Two-electron density-matrix bounds for sextet WF, (11e, 9o)

The bond length is set to 1.90 Å. H is the Coulomb Hamiltonian of 11 electrons in the 9 natural orbitals of a ⁶A₁ CASSCF/def2-TZVP (core potential on W) solution, with 6 inner orbitals (4 a₁, 1 b₁, 1 b₂) kept full. This finite model is defined by its integrals in double precision, and its lower bounds say nothing about the continuum.

Orbitals (C2v labels; main atomic weights; outer means beyond the valence shells):
1 (b₁), 2 (b₂): F 2pπ
3 (a₁): σ on F; F 2p 82%, W 5d 10%
4 (b₁), 5 (b₂): W 5dπ
6 (a₁), 7 (a₂): W 5dδ
8 (a₁): σ on W; W 6s 82%, W 5d 14%
9 (a₁): partly outer σ

The determinant Φ with occupations |222111110⟩ and unpaired spins up lies at −165.8873 hartree. E is H's lowest sextet eigenvalue, in millihartree (mEh) from there, and −E will be called the correlation energy. How closely does each positivity condition bound E, and what does it forbid?

Energy bounds are rounded outwards (lower ones down, upper ones up). The gaps and percentages that follow come from the printed numbers, and are rounded down where marked ≥.

⟨H⟩ is linear in the one- and two-electron density matrices (the moments), so its minimum under conditions that every state obeys is a lower bound, here certified in interval arithmetic. The minimizing moments are called the optimum. With annihilators a, occupations n = a†a and their total N, ⟨B†B⟩ ≥ 0 for any linear combination B of monomials aa (D), a†a† (Q) or a†a (G). For aaa (T1) or a†aa (T2), the three-electron terms cancel in ⟨B†B + BB†⟩ ≥ 0. T2′ is ⟨B†B + CC†⟩ ≥ 0, where C is of type a†aa and B adds single annihilators to it. The moments are averaged over the sextet (Ψ's below, too), and obey the sum rules ⟨S²⟩ = 35/4 and ⟨X(N − 11)⟩ = 0 for X = 1 or a†a. So the 11 electrons form 27/2 singlet and 83/2 triplet pairs, and the 7 holes 7/2 and 35/2. The 498 distinct moments fill blocks of these sizes.
operators | A₁ | A₂ | B₁ | B₂
D, Q, spin 0 | 17 | 8 | 10 | 10
D, Q, spin 1 | 8 | 8 | 10 | 10
G, spin 0 | 25 | 16 | 20 | 20
G, spin 1 | 25 | 16 | 20 | 20
T1, spin 1/2 | 64 | 56 | 60 | 60
T1, spin 3/2 | 16 | 24 | 22 | 22
T2, spin 1/2 | 196 | 169 | 182 | 182
T2, spin 3/2 | 80 | 80 | 82 | 82

H couples Φ by V = 202 mEh to a function with occupations |220111112⟩ that lies Δ = 2315 above it, so those two alone reach about Δ/2 − √(V² + Δ²/4) = −17. Full CI (192 ⁶A₁ functions) gives a state Ψ with the leading weights |222111110⟩ 0.990, |220111112⟩ 0.0072, |121211111⟩ 0.0011, |211121111⟩ 0.0011, |221111111⟩ 0.00033 and occupations 1.999, 1.999, 1.983, 1.001, 1.001, 1.000, 1.000, 1.000, 0.017. Ψ proves E ≤ −22.7933 and is numerically exact, so a lower bound's gap to that is its own slack. Among cheaper upper bounds, CISD (67 functions) gives −22.47 and CISDT (161 functions) gives −22.7923, with excitations counted by orbital occupations.

In the ladder, Pauli caps each spin orbital at one electron. An eigenvalue is the least value of a condition's mean square over B with coefficients of norm 1, and the last column has those below −10⁻⁵ of the next two conditions, at each optimum.
conditions | E ≥ | gap | gap over −E | seconds | eigenvalues
D | −10993 | 10970.2067 | 48129% | 0.09 | Q −4.5, G −17
D+Pauli | −9206 | 9183.2067 | 40289% | 0.1 | Q −1.0, G −7.9
DQ | −296 | 273.2067 | 1199% | 0.1 | G −1.6, T1 −0.50
DG | −31.33 | 8.5367 | 37% | 0.2 | Q −0.086, T1 −0.084
DQG | −24.89 | 2.0967 | 9.2% | 0.3 | T1 −0.0056, T2 −0.0077
DQG+T1 | −23.432 | 0.6387 | 2.8% | 0.6 | T2 −0.00056, T2′ −0.00069
DQG+T2 | −22.9639 | 0.1706 | 0.75% | 6.9 | T1 −0.00003, T2′ −0.00014
DQG+T1+T2 | −22.9612 | 0.1679 | 0.74% | 6.0 | T2′ −0.00012
DQG+T1+T2′ | −22.8367 | 0.0434 | 0.19% | 6.5 | –

D alone lets orbital 3 [σ on F] hold 4.34 electrons, and Pauli closes 16% of the D gap.

The D+Pauli optimum violates Q, for example on orbital 6 [W 5dδ]. For B = a†₆↑a†₆↓, B†B = (1−n₆↑)(1−n₆↓) = 1 − n₆↑ − n₆↓ + n₆↑n₆↓ has the rounded mean 0.000 in Ψ, but −1.000 in that optimum. In all, Q closes 97% of the D+Pauli gap. Imposing this inequality alone gains next to nothing.

The DQ optimum violates G, for example on orbitals 5 [W 5dπ] and 9 [partly outer σ]. For B = a†₅↑a₉↑, B†B = (1−n₅↑)n₉↑ = n₉↑ − n₅↑n₉↑ has the mean 0.004 in Ψ, but −0.304 in that optimum. In all, G closes 99.2% of the DQ gap. Imposing this inequality alone gains next to nothing. All of G on these 2 orbitals gains next to nothing.

The DG optimum violates Q, for example on orbitals 1 [F 2pπ] and 4 [W 5dπ]. Take B₁ = a†₄↑a†₄↓ and B₂ = a†₁↑a†₁↓.
rounded mean of | Ψ | DG
B₁†B₁ = (1−n₄↑)(1−n₄↓) = 1 − n₄↑ − n₄↓ + n₄↑n₄↓ | 0.000 | 0.003
B₂†B₂ = (1−n₁↑)(1−n₁↓) = 1 − n₁↑ − n₁↓ + n₁↑n₁↓ | 0.000 | −0.009
B₁†B₂ = a₄↓a₄↑a†₁↑a†₁↓ = a†₁↑a†₁↓a₄↓a₄↑ | 0.000 | −0.041
The last column's −0.009 for B₂ is already impossible, and the cross term makes it worse. For B = B₁ + B₂, ⟨B†B⟩ = 0.003 − 0.009 − 2×0.041 = −0.088, against 0.000 in Ψ. In all, Q closes 75% of the DG gap. Imposing this 2×2 block alone gives E ≥ −30.10, or 19% of the gain from Q. All of Q on these 2 orbitals gives E ≥ −29.92, or 22% of that gain.

The DQG optimum violates T1, for example on orbitals 3 [σ on F], 6 [W 5dδ] and 9 [partly outer σ]. For B = a₉↑a₆↓a₃↑ (braces are anticommutators), {B†, B} = n₃↑n₆↓n₉↑ + (1−n₃↑)(1−n₆↓)(1−n₉↑) = 1 − n₃↑ − n₆↓ − n₉↑ + n₃↑n₆↓ + n₃↑n₉↑ + n₆↓n₉↑ has the mean 0.0002 in Ψ, but −0.0018 in that optimum. In all, T1 closes 70% of the DQG gap. Imposing this inequality alone gives E ≥ −24.85, or 2.7% of the gain from T1. All of T1 on these 3 orbitals gives E ≥ −24.81, or 5.5% of that gain.

T2 closes 92% of the DQG gap. Its eigenvalue −0.0077 at that optimum belongs to B = 0.46 n₉↑a₃↑ + 0.39 n₉↓a₃↑ − 0.33 n₈↓a₃↑ − 0.33 n₈↑a₃↑ − 0.28 n₃↓a₃↑ + …

The DQG+T1 optimum violates T2, for example on orbitals 3 [σ on F], 4 [W 5dπ] and 9 [partly outer σ]. Take B₁ = a†₄↓a₉↑a₄↑ and B₂ = a†₉↓a₉↑a₃↑.
rounded mean of | Ψ | DQG+T1
{B₁†, B₁} = n₄↑(1−n₄↓)n₉↑ + (1−n₄↑)n₄↓(1−n₉↑) = n₄↓ − n₄↑n₄↓ + n₄↑n₉↑ − n₄↓n₉↑ | 0.49939 | 0.49936
{B₂†, B₂} = n₃↑n₉↑(1−n₉↓) + (1−n₃↑)(1−n₉↑)n₉↓ | 0.00031 | 0.00002
{B₁†, B₂} = −[n₉↑ + (1−n₉↑)]a†₄↑a†₉↓a₄↓a₃↑ = −a†₄↑a†₉↓a₄↓a₃↑ | −0.00602 | −0.00795
In the last column the cross term's size exceeds the Cauchy–Schwarz limit √(0.49936×0.00002) = 0.00316. For B = B₁ + 40B₂, ⟨B†B + BB†⟩ = 0.49936 + 1600×0.00002 − 80×0.00795 = −0.10464, against 0.51379 in Ψ. In all, T2 closes 74% of the DQG+T1 gap. Imposing this 2×2 block alone gives E ≥ −23.417, or 3.2% of the gain from T2. All of T2 on these 3 orbitals gives E ≥ −23.373, or 13% of that gain.

T2′ closes 74% of the DQG+T1+T2 gap. Its eigenvalue −0.00012 at that optimum belongs to B = 0.93 a₉↑ − 0.10 n₉↓a₉↑ + …

The optima's moments, here and above, are uncertified. In this selection, n with no arrow counts both spins, and S is an orbital's spin.
rounded mean of | Ψ | DQG+T1+T2′ | DQG+T1 | DQG | DQ
n₁, n₂ | 1.999 | 1.999 | 1.998 | 1.998 | 1.439
n₃ | 1.983 | 1.983 | 1.983 | 1.980 | 1.402
n₄, n₅ | 1.001 | 1.001 | 1.001 | 0.999 | 1.073
n₆, n₇ | 1.000 | 1.000 | 1.000 | 1.000 | 1.000
n₈ | 1.000 | 1.000 | 1.000 | 1.007 | 1.971
n₉ | 0.017 | 0.018 | 0.018 | 0.019 | 0.604
a†₉↑a†₉↓a₃↓a₃↑ | −0.084 | −0.084 | −0.085 | −0.087 | −0.086
a†₉↑a†₉↓a₁↓a₁↑ | −0.008 | −0.009 | −0.015 | −0.014 | −0.006
S₆·S₇ | 0.250 | 0.250 | 0.250 | 0.250 | 0.019
S₆·S₈ | 0.250 | 0.250 | 0.250 | 0.248 | 0.008

So −22.8367 ≤ E ≤ −22.7933. CISD provably holds at least 22.47/24.89 ≥ 90.2% of the correlation energy by DQG, and 22.47/22.8367 ≥ 98.3% by DQG+T1+T2′.